Ground-state phase diagram of the Ising model on the two-sublattice honeycomb lattice

The infinite two-sublattice honeycomb lattice consists of the integer points (x, y) with x − y ≡ 1 (type A) or 2 (type B) mod 3, with metric R² = x² + xy + y². Each site has a spin σ = ±1, and H = Σ J σᵢσⱼ + Σ Y σᵢσⱼσₖσₗ, counting each pair once, with couplings labelled by symmetry class. Y acts on every image of the centred triangle (1,−1), (1,0), (2,0), (0,1) (1/2 per site).

class | R² | example | pairs per site
1 | 1 | (1,0) to (0,1), A–B | 3/2
2 | 3 | (1,0) to (0,2), A–A | 3/2
2′ | 3 | (2,0) to (0,1), B–B | 3/2

Bound the ground-state energy per site, E₀, for all real J₁, J₂, J₂′ and Y.

With spatial averages C = ⟨σᵢσⱼ⟩ and U = ⟨σᵢσⱼσₖσₗ⟩, the energy per site is E = (3/2)J₁C₁ + (3/2)J₂C₂ + (3/2)J₂′C₂′ + (1/2)YU. An inequality that holds in every state of a small cluster can be averaged over all the cluster's symmetry images. That makes it a linear constraint on these moments in any configuration, periodic or not. Below, a, b, c, … are the values on a cluster's sites, in order, and brackets give the classes of their pairs.

On the triangle a (1,0), b (0,1), c (0,2) [ab, bc in class 1; ac in 2], ⟨(a−b+c)²⟩ = 3 − 4C₁ + 2C₂ ≥ 1, as the sum is odd, so L₁ = 1 − 2C₁ + C₂ ≥ 0.
On the equilateral triangle a (1,0), b (−1,1), c (0,2) [all pairs in class 2], (a+b+c)² ≥ 1 gives L₂ = 1 + 3C₂ ≥ 0.
On the sites of L₁, (a+b+c)² ≥ 1 gives L₃ = 1 + 2C₁ + C₂ ≥ 0.
On the centred triangle a (1,−1), b (1,0), c (2,0), d (0,1), add these lines, whose means follow the arrows:
  −(ab + bc + bd) → −3C₁
  −(ac + ad + cd) → −3C₂′
  3abcd → 3U
Over 2⁴ states the least sum is −3, so L₄ = 1 − C₁ − C₂′ + U ≥ 0.
On the sites of L₄, add:
  ab + bc + bd → 3C₁
  −(ac + ad + cd) → −3C₂′
  −3abcd → −3U
Over 2⁴ states the least sum is −3, so L₅ = 1 + C₁ − C₂′ − U ≥ 0.
On the centred triangle a (1,−1), b (1,0), c (2,0), d (0,1) [ab, bc, bd in 1; ac, ad, cd in 2′; abcd in U], ⟨(1−a)(1+b)(1−c)(1−d) + (1+a)(1−b)(1+c)(1+d)⟩ = 2 − 6C₁ + 6C₂′ − 2U, so L₆ = 1 − 3C₁ + 3C₂′ − U ≥ 0.
On the sites of L₆, ⟨(1−a)(1−b)(1−c)(1−d) + (1+a)(1+b)(1+c)(1+d)⟩ = 2 + 6C₁ + 6C₂′ + 2U, so L₇ = 1 + 3C₁ + 3C₂′ + U ≥ 0.

These, with the obvious 1 − C₂ ≥ 0, enclose a polytope with 10 vertices. As E is linear, its least value at a vertex bounds E₀ from below.

vertex | k with Lₖ = 0 | C₁ | C₂ | C₂′ | U | E
I | 1, 4, 5, 6 | 1 | 1 | 1 | 1 | (3J₁ + 3J₂ + 3J₂′ + Y)/2
II | 3, 4, 5, 7 | −1 | 1 | 1 | −1 | (3J₂ + 3J₂′ − 3J₁ − Y)/2
III | 1, 2, 4, 6, 7 | 1/3 | −1/3 | −1/3 | −1 | (J₁ − J₂ − J₂′ − Y)/2
IV | 2, 3, 5, 6, 7 | −1/3 | −1/3 | −1/3 | 1 | (Y − J₁ − J₂ − J₂′)/2
V | 4, 6, 7 | 1/3 | 1 | −1/3 | −1 | (J₁ + 3J₂ − J₂′ − Y)/2
VI | 1, 2, 4, 5 | 1/3 | −1/3 | 1 | 1/3 | (3J₁ − 3J₂ + 9J₂′ + Y)/6
VII | 5, 6, 7 | −1/3 | 1 | −1/3 | 1 | (3J₂ + Y − J₁ − J₂′)/2
VIII | 2, 3, 4, 5 | −1/3 | −1/3 | 1 | −1/3 | (9J₂′ − 3J₁ − 3J₂ − Y)/6
IX | 1, 2, 5, 6 | 1/3 | −1/3 | 1/3 | 1 | (J₁ − J₂ + J₂′ + Y)/2
X | 2, 3, 4, 7 | −1/3 | −1/3 | 1/3 | −1 | (J₂′ − J₁ − J₂ − Y)/2

Periodic structures realize these:
I: σ = +1 everywhere.
II: σ = −1 on type A and σ = +1 on type B.
III: σ = −1 only where x − y ≡ 1, 2 mod 6 (4-site cell).
IV: σ = −1 only where x + y ≡ 0 mod 2 (4-site cell).
V: σ = +1 only at (0,1), with periods (3,0), (0,3) (6-site √3×√3 cell).
VI: σ = +1 only at (1,0), with periods (3,0), (0,3) (6-site √3×√3 cell).
VII: σ = +1 only at (2,0), (0,1), with periods (3,0), (0,3) (6-site √3×√3 cell).
VIII: σ = −1 only at (1,0), (0,2), with periods (3,0), (0,3) (6-site √3×√3 cell).
IX: σ = −1 only where 7x − y ≡ 1, 2, 4, 5, 11, 19, 20, 22 mod 24 (16-site cell).
X: σ = −1 only where 7x − y ≡ 1, 2, 4, 7, 11, 17, 20, 22 mod 24 (16-site cell).

As all 10 are realized, the bound is always exact. A realized vertex is a ground state wherever no adjacent vertex (in brackets) is lower, for example:
VIII: 6J₂ ≥ 3J₁ + Y (II), Y ≥ 3J₂′ (IV), 3J₁ + Y ≥ 0 (VI), 3J₂′ + Y ≤ 0 (X).
IX: J₁ + 2J₂ + J₂′ ≥ 0 (I), J₂′ + Y ≤ 0 (III), J₁ + J₂′ ≤ 0 (IV), 3J₂′ ≥ Y (VI).
X: 2J₂ + J₂′ ≥ J₁ (II), J₁ ≥ J₂′ (III), Y ≥ J₂′ (IV), 3J₂′ + Y ≥ 0 (VIII).

The last table starts from the box in which each moment has its own range, and admits the Lₖ by cluster size. It counts the region's vertices and those that a structure realizes. The searches whose results were kept took 0.6 s.

inequalities | vertices | realized | relative volume
none | 16 | 2 | 11.0
up to 3 sites | 16 | 2 | 4.91
up to 4 sites | 10 | 10 | 1.00